The ground-state spin of Ni₈Cr₃ as a sawtooth chain of 5 triangles

Sites 1, 2, 4, 5, 7, 8, 10, 11 are Ni²⁺ (s = 1); sites 3, 6, 9 are Cr³⁺ (s = 3/2). H = Σ J Sᵢ·Sⱼ over 15 bonds (model values, cm⁻¹):
J = 16 on 1–3, 2–3, 3–4, 3–5, 5–6, 6–7, 7–9, 8–9, 9–10, 9–11
J = 12 on 1–2, 4–5, 7–8, 10–11
J = 10 on 5–7
Without diagonalizing, which total spin from 1/2 to 25/2 has the least energy E(S)? M is the total Sᶻ.

Bounds are rounded outwards (lower ones down, upper ones up). Differences and the percentage come from the printed bounds.

Lieb–Mattis fails on the loop 1–2–3–1, with its 3 antiferromagnetic bonds. A best collinear state turns 3, 6, 9 down and frustrates 1–2, 4–5, 5–7, 7–8, 10–11, for an energy −298 + 2×58 = −182 and |M| = 7/2.

S(A) sums the spins on the sites A, and a ⊗ b → c gives the sizes of two spins and of their sum. In a coupled state Sᵢ acts as gᵢS(A) (projection theorem), with g = 1 at first. Joining A to B adds the energy K times the product S(A)·S(B), where K = Σ J gᵢgⱼ over the bonds between them:
  Align S(1,2,4) to 3: g = 1/3, inner bonds 12×1 = 12.
  Align S(5,7) to 2: g = 1/2, inner bonds 10×1 = 10.
  Align S(8,10,11) to 3: g = 1/3, inner bonds 12×1 = 12.
  S(5,7) with S₆, 2 ⊗ 3/2 → 1/2: product (0.75 − 6 − 3.75)/2 = −4.5, K = 2×16×(1/2) = 16, energy −72; g scales by (6 − 4.5)/0.75 = 2 and −1.
  S(8,10,11) with S₉, 3 ⊗ 3/2 → 3/2: product (3.75 − 12 − 3.75)/2 = −6, K = 3×16×(1/3) = 16, energy −96; g scales by (12 − 6)/3.75 = 8/5 and −3/5.
  S(1,2,4) with S(5,6,7), 3 ⊗ 1/2 → 7/2: product (15.75 − 12 − 0.75)/2 = 1.5, K = 12×(1/3) = 4, energy 6; g scales by (12 + 1.5)/15.75 = 6/7 and 1/7.
  S(1,2,4,5,6,7) with S₃, 7/2 ⊗ 3/2 → 2: product (6 − 15.75 − 3.75)/2 = −6.75, K = 3×16×(2/7) + 16×(1/7) = 16, energy −108; g scales by (15.75 − 6.75)/6 = 3/2 and −1/2.
  S(1…7) with S(8,9,10,11), 2 ⊗ 3/2 → 7/2: product (15.75 − 6 − 3.75)/2 = 3, K = 12×(3/14)×(8/15) + 16×(−3/5)×(3/14) = −24/35, energy −72/35.
So min E ≤ 2×12 + 10 − 72 − 96 + 6 − 108 − 72/35 = −8332/35, with S = 7/2. A matrix-product state certifies E(7/2) ≤ −249.04. Any sector with a lower bound above that is out.

Split H − 28M into solvable pieces, whose minima add up to a lower bound. M′ is a piece's own M:
  4 S₃·S(1,2,4) − 10M′ is least at 3/2 ⊗ 3 → 3/2: 4×(−6) − 10×(3/2) = −39; likewise S₉·S(8,10,11)
  4 S₅·S(3,6) is least at 1 ⊗ 3 → 2: 4×(−4) = −16; likewise S₇·S(6,9)
  2 S₆·S(5,7) − 5M′ is least at 3/2 ⊗ 2 → 3/2: 2×(−3) − 5×(3/2) = −13.5
  6 S(1,2,3)² − 18M′ is least at spin 1/2: 6×0.75 − 18×(1/2) = −4.5; likewise S(9,10,11)²
  6 S(3,4,5)² is least at spin 1/2: 6×0.75 = 4.5; likewise S(7,8,9)²
  5 S(5,6,7)² − 23M′ is least at spin 3/2: 5×3.75 − 23×(3/2) = −15.75
Bonds in several pieces get their full J: 12 + 4 = 16 on 1–3, 3–4, 3–5; 10 + 4 + 2 = 16 on 5–6 (and bonds equivalent by symmetry). The pieces' fields total 18 + 10 = 28 on 1, 2, 3, 9, 10, 11; 10 on 4, 8; 23 + 5 = 28 on 5, 6, 7. The field missing on single spins costs at most 2×18×1 = 36. Subtract the squares' s(s+1) terms, 224.75. The sum is −2×39 − 2×16 − 13.5 − 2×4.5 + 2×4.5 − 15.75 − 36 − 224.75 = −400, so at M = S, E(S) ≥ −400 + 28S. That reaches −249.04 at S ≈ 5.39, and excludes S ≥ 11/2.

A moment bound minimizes ⟨H⟩ requiring only ⟨O†O⟩ ≥ 0 for spin polynomials O of a given degree (at degree 3, scalars and vectors on connected sites), and that S² acts as S(S+1) in the moments used. Optimality adds two facts about a sector's lowest state: ⟨[H, Sᵢ·Sⱼ×Sₖ]⟩ = 0, and ⟨[O, [H, O]]⟩ ≥ 0 for O = Σ c Sᵢ·Sⱼ. Certified bounds on E(S) (costs are for S = 7/2):
S | multiplets | degree 1 (21 moments, <0.1 s) ≥ | degree 2 (442, 0.3 s) ≥ | + optimality (442, 0.5 s) ≥ | + degree 3 (1306, 2 s) ≥ | trial ≤
1/2 | 5262 | −321.69 | −256.45 | −255.50 | −249.85 | −247.58
3/2 | 9092 | −322.81 | −256.64 | −255.84 | −250.38 | −248.58
5/2 | 10,664 | −323.42 | −256.33 | −255.51 | −250.52 | −248.80
7/2 | 10,028 | −323.64 | −252.12 | −251.54 | −249.42 | −249.04
9/2 | 7932 | −323.53 | −234.89 | −234.27 | −231.57 | −230.97
The spins not listed are already excluded.

Degree 1 removes none; degree 2 removes S = 9/2; optimality removes none; degree 3 removes none. E(7/2) is enclosed to 0.38 cm⁻¹ (0.15% of 249.04). The bounds don't decide among S = 1/2 to 7/2. The trial energy for S = 5/2 is 0.24 cm⁻¹ above that for 7/2, and E(5/2) is enclosed to 1.72.

Uncertified mean ⟨Sᶻᵢ⟩ at M = S = 7/2 in the last relaxation (trial state in brackets): 0.83 (0.83) on {1,2,10,11}, −0.97 (−0.97) on {3,9}, 0.88 (0.88) on {4,8}, 0.49 (0.51) on {5,7}, −0.63 (−0.65) on {6}. Over all sites they add up to M, apart from rounding.